A ring of 24 squares around 2/5 of a flux quantum

· · · · A · · ·
· B · C D E F ·
· G H I ○ J K L
M N ○ ○ ○ O P ·
Q R S T ○ U · ·
· · · V W X · ·

A flux f = 2/5 threads the hole ○, and the lettered unit squares are field-free, with Neumann walls. Bound the lowest eigenvalue λ₁ of the continuum magnetic Laplacian.

Bounds, including those on the difference between two levels, are rounded outwards (lower ones down, upper ones up). Gaps and that difference come from the printed bounds.

For an upper bound, let ψ have constant modulus, and let its phase change only across the strips from the hole to the outside: H, S, U and W of length 1; AD, CI, MN, OP and TV of length 2; GHI and JKL of length 3; QRST of length 4. They cross at right angles in H, I, S and T, and add like resistors, to Σ1/length = 89/12, so λ₁ ≤ (4π/5)²/(24×89/12) ≤ 0.0355.

From below, split ψ into its means on the squares and a remainder, which costs at least π². That gives 1/λ₁ ≤ 1/a + 1/π², where a is the lowest level of the squares' graph Laplacian, with the phase 4π/5 on VW. Less 0.0168, that matrix has these Gaussian pivots:

square | neighbours | diagonal | pivot
A | D | 0.9832 | 0.983
B | G | 0.9832 | 0.983
C | D I | 1.9832 | 1.983
D | A C E | 2.9832 | 1.462
E | D F J | 2.9832 | 2.299
F | E K | 1.9832 | 1.548
G | B H N | 2.9832 | 1.966
H | G I | 1.9832 | 1.475
I | C H | 1.9832 | 0.561
J | E K O | 2.9832 | 2.360
K | F J L P | 3.9832 | 2.589
L | K | 0.9832 | 0.597
M | N Q | 1.9832 | 1.983
N | G M R | 2.9832 | 1.567
O | J P U | 2.9832 | 2.357
P | K O | 1.9832 | 0.559
Q | M R | 1.9832 | 1.313
R | N Q S | 2.9832 | 0.985
S | R T | 1.9832 | 0.967
T | S V | 1.9832 | 0.950
U | O X | 1.9832 | 0.865
V | T W | 1.9832 | 0.888
W | V X | 1.9832 | 0.857
X | U W | 1.9832 | 0.0025

All 24 are positive, so a > 0.0168 and λ₁ ≥ 0.0167. On Crouzeix–Raviart triangles of diameter h:

h | edges | Liu's bound | linear Ritz | gap/Ritz | time
1 | 165 | 0.0193 | 0.0257 | 25% | 20 ms
1/2 | 618 | 0.0208 | 0.0234 | 11% | 50 ms
1/4 | 2388 | 0.0215 | 0.0226 | 4.9% | 80 ms
1/8 | 9384 | 0.02182 | 0.02223 | 1.8% | 0.3 s

Given Liu's bound on a higher level, Lehmann–Goerisch with quartic elements encloses two.

f | graph bound | given | λ₁ | λ₂ | strips' bound
1/16 | 0.000424 | λ₃ ≥ 0.187 | 0.0005543 to 0.0005544 | 0.1036 to 0.1037 | π²/11392 ≤ 0.000867
1/8 | 0.00169 | λ₃ ≥ 0.197 | 0.002214 to 0.002215 | 0.09608 to 0.09610 | π²/2848 ≤ 0.00347
1/4 | 0.00674 | λ₃ ≥ 0.226 | 0.008797 to 0.008799 | 0.07547 to 0.07549 | π²/712 ≤ 0.0139
3/8 | 0.0148 | λ₃ ≥ 0.258 | 0.01947 to 0.01948 | 0.05457 to 0.05459 | 9π²/2848 ≤ 0.0312
2/5 | 0.0167 | λ₃ ≥ 0.264 | 0.02201 to 0.02202 | 0.05074 to 0.05076 | 8π²/2225 ≤ 0.0355
7/16 | 0.0198 | λ₃ ≥ 0.272 | 0.02592 to 0.02593 | 0.04543 to 0.04544 | 49π²/11392 ≤ 0.0425
1/2 | 0.0232 | λ₃ ≥ 0.278 | 0.03040 to 0.03041 | 0.04004 to 0.04005 | π²/178 ≤ 0.0555

At f = 1/2 they avoid crossing by 0.00963 to 0.00965, and the lower quartic state has these probabilities, in percent and uncertified:

   ·    ·    ·    ·  7.4    ·    ·    ·
   ·  3.8    ·  6.5  7.0  7.2  7.3    ·
   ·  3.4  4.5  5.7    ○  6.7  7.0  7.3
 2.0  2.2    ○    ○    ○  5.6  6.3    ·
 1.7  1.3  0.4 <0.1    ○  3.6    ·    ·
   ·    ·    ·  0.2  0.9  2.0    ·    ·